A Delsarte–Yudin test of the axes through a Reed–Solomon code of length 9 and dimension 3 over GF(9) as a ground state of 1/(r² + 1) on ℝP⁷¹

N = 729 undirected axes in ℝ⁷² act as classical particles. Two at an angle θ have the distance r = sin θ. The energy E sums 1/(r² + 1) over all 265356 pairs, and E₀ is its minimum. The candidate is the axes through the values of all polynomials of degree below 3 over GF(9) at 9 fixed points, with each symbol replaced by a vertex of a regular simplex in ℝ⁸ centred at 0 and the whole vector normalized.

Bounds are rounded outwards (lower ones down, upper ones up). Unlike other decimals, differences from a bound (also as percentages) use its printed value.

Words that differ in w places have the inner product 1 − (1/8)w. Any 3 symbols determine a word, so inclusion–exclusion counts its partners as 288 at w = 7, 144 at w = 8, 296 at w = 9. For axes these inner products are squared.

With t = cos²θ, a pair has f(t) = 1/(2 − t). The zonal polynomials of ℝP⁷¹ are P₁ = (72t − 1)/71, P₂ = (5624t² − 444t + 3)/5183, P₃ = (31616t³ − 5928t² + 228t − 1)/25915, … Decimals are calculated from unrounded values, and then rounded.
t | partners n | f | P₁ | P₂ | P₃
0 | 144 | 1/2 | −1/71 | 3/5183 | −1/25915
1/64 | 584 | 64/127 | 1/568 | −1313/2653696 | 2531/53073920
So E/N = ½ Σ n f = 23260/127. The candidate's structure factors S_k = 1 + Σ n P_k are S₁ = 0, S₂ = 263511/331712, S₃ = 1.0223, so it's a 1-design. Any configuration's S_k are sums of squares, and for h = Σ c_k P_k,
2E/N = 729c₀ − h(1) + Σ n (f − h) + Σ_(k≥1) c_k S_k.
A bound needs h ≤ f and c₁, c₂, … ≥ 0.

Interpolating f at its own 0, 1/64, 1/64 gives Newton coefficients 1/2, 32/127, 2048/16129, and h = 0.503543503 + (235720/919353) P₁ + 0.117019546 P₂. It proves E₀/N ≥ 183.10312, and misses the candidate by (c₂S₂)/2 ≈ 0.0465.

With S₁ = 0 the 728 partners have the mean t = 73/5824, so Jensen's inequality suggests a tangent nearby. At t = 1/80, f = 80/159 and f′ = 6400/25281, so the tangent is h = 114560/227529 + (56800/227529) P₁. The slack f − h = (6400/25281)(t − 1/80)²/(2 − t) is nonnegative on [0, 1). Hence E₀/N ≥ (729c₀ − h(1))/2 = (729 × 114560/227529 − 19040/25281)/2, and
183.14781 ≤ E₀/N ≤ 183.14961.

These bounds differ by 0.00180, which is 1.3% of the 0.141 saved over random positions. Of the slack, 79.7% comes from t = 0 and 20.3% from t = 1/64.